A lower bound worked in full for HSiC, (3e, 4o)

The model geometry is linear, with these bond lengths in Å: Si–C 1.70; Si–H 1.46. H is the Coulomb Hamiltonian of 3 electrons in the 4 natural orbitals of a ²B₂ CASSCF/cc-pVTZ solution, with 9 inner orbitals (7 a₁, 1 b₁, 1 b₂) kept full.

Orbitals (C2v labels; main atomic weights):
1 (b₁): π(Si–C); Si 3p 53%, C 2p 46%
2 (b₂): π(Si–C); C 2p 50%, Si 3p 49%
3 (b₁): π*(Si–C); C 2p 53%, Si 3p 46%
4 (b₂): π*(Si–C); Si 3p 50%, C 2p 49%

With E_pq = Σ_σ a†_pσ a_qσ, and leaving out the constant energy of the nuclei and inner orbitals, H = Σ h_pq E_pq + ½ Σ (pq|rs)(E_pq E_rs − δ_qr E_ps). The integrals below, rounded to whole millihartrees (mEh), define this finite model, whose lower bounds say nothing about the continuum. Those not related to them by permutation symmetry are zero.
h₁₁ = −1031, h₂₂ = −1043, h₃₃ = −836, h₄₄ = −826, h₁₃ = −101, h₂₄ = 92
(11|11) = 371, (22|22) = 385, (33|33) = 400, (44|44) = 401, (11|22) = 345, (11|33) = 373, (11|44) = 347, (22|33) = 349, (22|44) = 379, (33|44) = 368
(12|12) = 16, (13|13) = 115, (14|14) = 12, (23|23) = 11, (24|24) = 113, (34|34) = 17
(11|13) = 51, (11|24) = −46, (12|14) = −1, (12|23) = 3, (12|34) = −14, (13|22) = 55, (13|24) = −92, (13|33) = 69, (13|44) = 61, (14|23) = −11, (14|34) = 3, (22|24) = −58, (23|34) = −4, (24|33) = −63, (24|44) = −67

Enclose its lowest doublet energy E by a trial state and a certificate short enough to check.

Energy bounds are rounded outwards (lower ones down, upper ones up), and floors on eigenvalues and the certificate's constant are rounded down. Gaps come from the printed energies.

The determinant Φ with occupations |2100⟩ has E₀ = 2h₁₁ + h₂₂ + (11|11) + 2(11|22) − (12|12) = −2060. These orthogonal functions have its spin:
E₃₁²Φ/2, with coupling to Φ (13|13) = 115, lies −2h₁₁ + 2h₃₃ − (11|11) + (33|33) − 2(11|22) + 2(22|33) + (12|12) − (23|23) = 432 above it
E₃₁E₄₂Φ, with squared norm 2 and coupling to Φ 2(13|24) − (14|23) = −173
On Φ and these, H − E₀ has the lower triangle [0; 115, 432; −173, −170, 1111]. The coefficients 1, −0.2, 0.12 give E ≤ −2060 − 46.0816/1.0688 ≤ −2103.11. Full CI, which is numerically exact, gives E ≤ −2104.286, so the correlation energy E₀ − E is 44.286 mEh.

On 3 electrons, H is a sum over pairs of K = (h + h′)/2 + v, where h and h′ act on the pair's two electrons and v is their repulsion. A doublet has on average 1.5 singlet and 1.5 triplet pairs. Each costs at least K's lowest eigenvalue for its spin (the D condition). The normalized pair 11 has 2×(−1031)/2 + 371 = −660.0, and 12 has (−1031 − 1043)/2 + 345 ± 16. Here are K's blocks, as rounded lower triangles, each with a floor on its eigenvalues that was proved by exact elimination.
Singlet 11, 13, 22, 24, 33, 44: [−660.0; 0.7, −445.5; 16.0, 4.2, −658.0; −1.4, −25.0, −17.0, −442.5; 115.0, 26.2, 11.0, −5.7, −436.0; 12.0, 4.2, 113.0, −29.7, 17.0, −425.0] ≥ −715.1
Singlet 12, 14, 23, 34: [−676.0; −1.0, −569.5; 7.5, −106.0, −579.5; −103.0, 13.5, −21.0, −446.0] ≥ −715.6
Triplet 12, 14, 23, 34: [−708.0; 1.0, −593.5; −1.5, 78.0, −601.5; −81.0, 7.5, 13.0, −480.0] ≥ −734.0
Triplet 13, 24: [−675.5; −3.0, −668.5] ≥ −676.7
So E ≥ −1.5×715.6 − 1.5×734.0 = −2174.4, a gap of 158% of the correlation energy.

Holes give the Q condition. The full shell has the Fock elements F₁₁ = −1031 + 371 + 2×345 − 16 + 2×373 − 115 + 2×347 − 12 = 1327, F₂₂ = −1043 + 385 + 2×345 − 16 + 2×349 − 11 + 2×379 − 113 = 1348, F₃₃ = −836 + 400 + 2×373 − 115 + 2×349 − 11 + 2×368 − 17 = 1601, F₄₄ = −826 + 401 + 2×347 − 12 + 2×379 − 113 + 2×368 − 17 = 1621, F₁₃ = 245 and F₂₄ = −246, and the energy tr(h + F) = 2161. Its 5 holes have −F for h and the same repulsion, and form 4 singlet and 6 triplet pairs.
Singlet 11, 13, 22, 24, 33, 44: [−292.5; −14.5, −244.0; 16.0, 4.2, −289.0; −1.4, −25.0, 4.9, −250.3; 115.0, 11.0, 11.0, −5.7, −400.5; 12.0, 4.2, 113.0, −7.8, 17.0, −409.5] ≥ −482.8
Singlet 12, 14, 23, 34: [−307.8; 14.5, −378.0; −3.3, −106.0, −377.3; −103.0, 2.8, −5.5, −420.5] ≥ −485.7
Triplet 12, 14, 23, 34: [−339.8; 16.5, −402.0; 9.3, 78.0, −399.3; −81.0, −3.3, −2.5, −454.5] ≥ −496.8
Triplet 13, 24: [−474.0; −3.0, −476.3] ≥ −478.4
So E ≥ 2161 − 4×485.7 − 6×496.8 = −2762.6, a gap of 1487%.

Subtracting squares first does better. Let γ_pq = ⟨E_pq⟩ and Γ_pq,rs = Σ_στ ⟨a†_pσ a†_qτ a_sτ a_rσ⟩ = Γ_qp,sr = Γ_rs,pq in a real state, so that ⟨H⟩ = Σ h_pq γ_pq + ½ Σ (pr|qs) Γ_pq,rs. ‖B‖² is ⟨B†B⟩ summed over any spin components, and P†_pq = a†_p↑a†_q↓ + a†_q↑a†_p↓ (one term if p = q).
s₁ = ‖E₁₃ − 0.96E₂₄ + 0.33E₃₁ − 0.3E₄₂‖² = 0.1089γ₁₁ + 0.09γ₂₂ + γ₃₃ + 0.9216γ₄₄ + 1.1089Γ₁₃,₃₁ + 1.0116Γ₂₄,₄₂ + 0.66Γ₁₁,₃₃ − 1.2336Γ₁₂,₃₄ − 2.118Γ₁₄,₃₂ + 0.576Γ₂₂,₄₄
s₂ = ‖P†₁₁ + 0.77P†₂₂ + 0.16P†₃₃‖² = 1.6185 − γ₁₁ − 0.5929γ₂₂ − 0.0256γ₃₃ + 0.5Γ₁₁,₁₁ + 0.29645Γ₂₂,₂₂ + 0.0128Γ₃₃,₃₃ + 0.77Γ₁₁,₂₂ + 0.16Γ₁₁,₃₃ + 0.1232Γ₂₂,₃₃

In ⟨H⟩ − 120.5s₁ − 14.7s₂, these coefficients change:
constant: −1.6185×14.7 ≥ −23.8
γ₁₁: −1031 − 0.1089×120.5 + 14.7 ≈ −1029.42
γ₂₂: −1043 − 0.09×120.5 + 0.5929×14.7 ≈ −1045.13
γ₃₃: −836 − 120.5 + 0.0256×14.7 ≈ −956.12
γ₄₄: −826 − 0.9216×120.5 ≈ −937.05
Γ₁₁,₁₁: 185.5 − 0.5×14.7 = 178.15
Γ₁₃,₃₁: 115 − 1.1089×120.5 ≈ −18.62
Γ₂₂,₂₂: 192.5 − 0.29645×14.7 ≈ 188.14
Γ₂₄,₄₂: 113 − 1.0116×120.5 ≈ −8.9
Γ₃₃,₃₃: 200 − 0.0128×14.7 ≈ 199.81
Γ₁₁,₂₂: 16 − 0.77×14.7 ≈ 4.68
Γ₁₁,₃₃: 115 − 0.66×120.5 − 0.16×14.7 ≈ 33.12
Γ₁₂,₃₄: −184 + 1.2336×120.5 ≈ −35.35
Γ₁₄,₃₂: −184 + 2.118×120.5 ≈ 71.22
Γ₂₂,₃₃: 11 − 0.1232×14.7 ≈ 9.19
Γ₂₂,₄₄: 113 − 0.576×120.5 ≈ 43.59
Sharing each, unrounded, among its equal moments gives new integrals, and a new K.
Singlet 11, 13, 22, 24, 33, 44: [−673.12; 0.71, −638.40; 4.68, 4.24, −668.85; −1.41, −25.00, −16.97, −620.99; 33.12, 26.16, 9.19, −5.66, −556.50; 12.00, 4.24, 43.59, −29.70, 17.00, −536.05] ≥ −683.27
Singlet 12, 14, 23, 34: [−676.28; −1.00, −624.24; 7.50, 21.61, −640.63; −28.68, 13.50, −21.00, −561.59] ≥ −683.22
Triplet 12, 14, 23, 34: [−708.28; 1.00, −648.24; −1.50, −49.61, −662.63; −6.68, 7.50, 13.00, −595.59] ≥ −708.81
Triplet 13, 24: [−601.15; −3.00, −603.19] ≥ −605.35
So E ≥ −23.8 − 1.5×683.27 − 1.5×708.81 = −2111.92, a gap of 17%, and with the short trial state −2111.92 ≤ E ≤ −2103.11.

What each square buys, with the weights optimized afresh each time:
square | E ≥ with those up to it | E ≥ with all but it
s₁ | −2121.8 | −2169.0
s₂ | −2111.9 | −2121.8

A semidefinite program over all squares of aa, a†a† and a†a (DQG) certifies −2110.06 (a gap of 13%, in 0.07 s). Adding T1 and T2′, the sums of two squares of cubic operators whose three-electron terms cancel, gives −2106.54 (a gap of 5.1%, in 0.2 s).